The scattering length of the finite-range potential (1 − r)/r^(3/2) in the s wave, bounded by its Born series

In the continuum in three dimensions, H = −∇² + g v(r) (ħ = 1, mass ½), with v(r) = (1 − r)/r^(3/2) for r < 1 and v = 0 beyond. At zero energy and ℓ = 0 the radial function R approaches 1 − a/r. How tightly do N Born terms confine a at g = 8 and g = −1.35, and what changes with ℓ = 1?

Bounds are rounded outwards (lower ones down, upper ones up), as is the limit on the eigenvalues x, but coefficients in formulas go to the nearest. Percentages, except shares of μ, come from the printed numbers.

Expand R = Σ(−g)ⁿfₙ from the free solution f₀ = 1. Later orders are bounded and solve −fₙ₊₁″ − 2fₙ₊₁′/r = v fₙ with fₙ₊₁′(1) = −fₙ₊₁(1). Then a = m₀g − m₁g² + m₂g³ − …, with mₙ = fₙ₊₁(1).

v f₀ = 1/r^(3/2) − 1/√r
f₁ = 4/3 − 4√r/3 + 4r^(3/2)/15
m₀ = 4/15 ≈ 0.2666667
v f₁ = 4/(3r^(3/2)) − 4/(3r) − 4/(3√r) + 8/5 − 4r/15
f₂ = 52/45 − 16√r/9 + 2r/3 + 16r^(3/2)/45 − 4r²/15 + r³/45
m₁ = 7/45 ≈ 0.1555556
v f₂ = 52/(45r^(3/2)) − 16/(9r) − 22/(45√r) + 32/15 − 14√r/15 − 16r/45 + 13r^(3/2)/45 − r^(5/2)/45
f₃ = 12188/14175 − 208√r/135 + 8r/9 + 88r^(3/2)/675 − 16r²/45 + 8r^(5/2)/75 + 4r³/135 − 52r^(7/2)/2835 + 4r^(9/2)/4455
m₂ = 2264/22275 ≈ 0.1016386
v f₃ = 12188/(14175r^(3/2)) − 208/(135r) + 412/(14175√r) + 376/225 − 56√r/45 − 16r/675 + 52r^(3/2)/135 − 1772r²/14175 − 4r^(5/2)/135 + 40r³/2079 − 4r⁴/4455
f₄ = 282571/467775 − 48752√r/42525 + 104r/135 − 1648r^(3/2)/212625 − 188r²/675 + 32r^(5/2)/225 + 4r³/2025 − 208r^(7/2)/8505 + 443r⁴/70875 + 16r^(9/2)/13365 − 4r⁵/6237 + 2r⁶/93555
m₃ = 159776/2338875 ≈ 0.06831318
m₄ ≈ 0.04629360, m₅ ≈ 0.03145175, m₆ ≈ 0.02138566

These are moments of a positive measure μ on the eigenvalues x of the Birman–Schwinger kernel K = √v (−∇²)⁻¹ √v, and a = ∫ g dμ/(1 + gx). Here Tr K = 4/3 ≈ 1.3333 and Tr K³ = 172/525 ≈ 0.32762, which exceeds each x³, so 0 < x < 1/1.45. For g > −1.45, Jensen's inequality for dμ shows that (4g/15)/(1 + 7g/12) is below a for repulsion and above it for attraction. For x dμ it gives a ≤ 4g/15 − (7g²/45)/(1 + 2264g/3465). For (1 − 1.45x)dμ, whose mean is (m₁ − 1.45m₂)/(m₀ − 1.45m₁) = 3644/18315, it gives a ≥ (15059g/260624)/(1 + 3644g/18315) + 0.208886g/(1 + 20g/29). With m₀m₂ − m₁² = 971/334125, m₀m₃ − m₁m₂ = 84424/35083125 and m₁m₃ − m₂² = 146912/496175625, the two-point Gauss rule sharpens the first formula to (4g/15 + 11089g²/169925)/(1 + 84424g/101955 + 0.101885g²). Decimals are shown rounded, while these formulas, the Born sums and the bounds use unrounded ones. The tables use such rules for N moments, fixing nodes at the ends of the range as needed (Radau, Lobatto), and gaps are relative to a as found by direct integration.

At g = 8 the series diverges, its radius being below m₀/m₁ ≈ 1.714:
N | Born sum | lower | upper | gap
1 | 2.133 | 0.327 | 2.14 | 399%
2 | −7.822 | 0.376 | 0.606 | 51%
3 | 44.22 | 0.434 | 0.535 | 22%
4 | −235.6 | 0.4460 | 0.481 | 7.7%
5 | 1281 | 0.4486 | 0.4578 | 2.0%
6 | −6964 | 0.45353 | 0.4568 | 0.72%
7 | 37890 | 0.45363 | 0.45408 | 0.099%
Direct integration (uncertified) gives 0.45395, so the upper bound has 77% of the slack at N = 4. The hard sphere's a ≤ 1 beats the upper bound up to N = 1.

At g = −1.35 the sector has no bound state, since 1.35 < 1.45:
N | Born sum | lower | upper | gap
1 | −0.3600 | −5.22 | −0.36 | 133%
2 | −0.6435 | −4.48 | −1.69 | 76%
3 | −0.8936 | −4.20 | −2.76 | 39%
4 | −1.120 | −4.12 | −3.55 | 16%
5 | −1.328 | −3.97 | −3.643 | 8.9%
6 | −1.518 | −3.77 | −3.65643 | 3.1%
7 | −1.693 | −3.6643 | −3.657010 | 0.20%
Direct integration (uncertified) gives −3.657053, so the four-term sum misses by 69% and the Gauss rule by 2.9%.

With ℓ = 1, R approaches r − a/r², R/r = Σ(−g)ⁿfₙ, f₀ = 1 and −fₙ₊₁″ − 4fₙ₊₁′/r = v fₙ with fₙ₊₁′(1) = −3fₙ₊₁(1):
v f₀ = 1/r^(3/2) − 1/√r
f₁ = 4/9 − 4√r/7 + 4r^(3/2)/27
m₀ = 4/189 ≈ 0.02116402
v f₁ = 4/(9r^(3/2)) − 4/(7r) − 4/(9√r) + 136/189 − 4r/27
f₂ = 188/1701 − 16√r/63 + r/7 + 16r^(3/2)/243 − 68r²/945 + 2r³/243
m₁ = 13/8505 ≈ 0.001528513
v f₂ = 188/(1701r^(3/2)) − 16/(63r) + 55/(1701√r) + 544/1701 − 29√r/135 − 16r/243 + 682r^(3/2)/8505 − 2r^(5/2)/243
f₃ = 165428/8037225 − 752√r/11907 + 4r/63 − 220r^(3/2)/45927 − 272r²/8505 + 116r^(5/2)/7425 + 8r³/2187 − 2728r^(7/2)/773955 + 8r^(9/2)/32805
m₂ = 33848/229864635 ≈ 0.0001472519
m₃ = 137780/8688883203
Now Tr K = 4/9 ≈ 0.44444 and Tr K² = 40/1701 ≈ 0.023516, so 0 < x < 1/6.5. For g > −6.5, 0.0167781g/(1 + 20206g/397089) + 0.00438589g/(1 + 2g/13) ≤ a ≤ 4g/189 − (13g²/8505)/(1 + 33848g/351351). At g = 8 that is 0.1111 ≤ a ≤ 0.1141, around the integrated 0.11256, a gap of 2.7% instead of 22%. The Gauss rule (4g/189 + 0.00146998g²)/(1 + 0.141679g + 0.00327471g²) gives a ≥ 0.11241. Numerically, the largest x is 1/8.355 instead of 1/1.470, and its share of μ 39% instead of 81%.